10 particles with the Gaussian core exp(−2r²) in a periodic 2D cell

10 identical classical particles lie in a periodic cell of area 10, which is a square. They and their images interact by v(r) = exp(−2r²). Enclose e₀, the least value of the energy per particle e.

Bounds, including those on the frustration, are rounded outwards (lower ones down, upper ones up). Gaps come from the printed bounds.

The edges are 3.162, 3.162, and the wave exp(2πik·x) with indices (n₁ n₂) has k² = q/10, where q = n₁² + n₂². Take Ewald's split v = s + w with w = v and s = 0, as this Gaussian is wide, and let a hat denote the Fourier transform. Then e = b + ½ Σ s(r) + ½ Σ m ŵ(k). The first sum is over a particle's partners and images, averaged over particles, and the second over k ≠ 0, with m = |Σ exp(2πik·x)|²/100. The constant is b = [ŵ(0) − w(0)]/2 = 0.2854. Both sums are nonnegative, so e₀ ≥ 0.2853.

A Bravais lattice fits if its reciprocal basis has integer indices with determinant ±10. The best found are:
basis | q | first three r (partners) | ½ Σ m ŵ | e, at most
(1 3) (3 −1) | 10, 10 | 1 (4), 1.414 (4), 2 (4) | 0.0228 | 0.3082
(2 −2) (3 2) | 8, 13 | 0.894 (2), 1.14 (2), 1.304 (2) | 0.03325 | 0.3187
(1 2) (4 −2) | 5, 20 | 0.707 (2), 1.414 (4), 1.581 (4) | 0.133 | 0.419
(2 0) (1 5) | 4, 26 | 0.632 (2), 1.265 (2), 1.612 (4) | 0.219 | 0.505
None of 304 numerical descents beats the first.

Following Delsarte and Yudin, move a function g(x) = Σ g_k cos(2πk·x)/10 from the first sum to the second. Both stay nonnegative if g lies below s summed over images and g_k ≥ −ŵ(k), and the bound rises by [g₀ − g(0)]/2. Linear programs find g, and Taylor bounds on boxes prove the inequality. Gaps are relative to the 0.0228 between b and the upper bound. Unused waves have g_k = 0, so their ½ Σ m ŵ is dropped, which is listed for the best trial on the same scale. The relaxed (dual) optimum can give an unused wave an impossible m ≤ −0.002, and the first with k² < 5.5 is named.
q up to | waves | lower bound | gap | dropped | violated | seconds
2 | 8 | no gain | – | 100% | – | 0.04
5 | 20 | no gain | – | 100% | – | 0.04
10 | 36 | 0.2983 | 43% | 0.71% | m(4 1) = −0.21 | 0.2
20 | 68 | 0.3041 | 18% | under 0.1% | m(4 3) = −0.10 | 0.1
32 | 100 | 0.3047 | 15% | under 0.1% | m(7 1) = −0.026 | 0.2
50 | 160 | 0.3047 | 15% | under 0.1% | – | 0.07
So 0.3047 ≤ e₀ ≤ 0.3082.

Some waves of the best certificate, with m averaged over those related by symmetry (uncertified; 0 means zero within the solvers' tolerance):
indices | number | q | k | ŵ | ŵ + g_k | m, relaxed | m, trial
(1 0) | 4 | 1 | 0.316 | 0.959 | 0.854 | 0 | 0
(1 1) | 4 | 2 | 0.447 | 0.585 | 0.499 | 0 | 0
(2 0) | 4 | 4 | 0.632 | 0.218 | 0.164 | 0 | 0
(2 1) | 8 | 5 | 0.707 | 0.133 | 0.0880 | 0 | 0
(2 2) | 4 | 8 | 0.894 | 0.0303 | 0.00880 | 0 | 0
(3 0) | 4 | 9 | 0.949 | 0.0185 | 0 | 0.088 | 0
(3 1) | 8 | 10 | 1.000 | 0.0113 | 0 | 0.27 | 0.50
(3 2) | 8 | 13 | 1.140 | 0.00257 | 0 | 0.36 | 0
(4 0) | 4 | 16 | 1.265 | 0.000585 | 0 | 0.24 | 0
(4 1) | 8 | 17 | 1.304 | 0.000357 | 0.00016 | 0 | 0
(4 2) | 8 | 20 | 1.414 | 8.12×10⁻⁵ | 0.0011 | 0 | 0.50
Over all waves, and from unrounded values, the trial's ½ Σ (ŵ + g_k) m is 67% of the gap, with 66% from (4 2), and its pairs' s − g is the rest.

The infinite triangular crystal has e = 0.30119. This cell provably frustrates it, by between 0.0035 and 0.0071 per particle.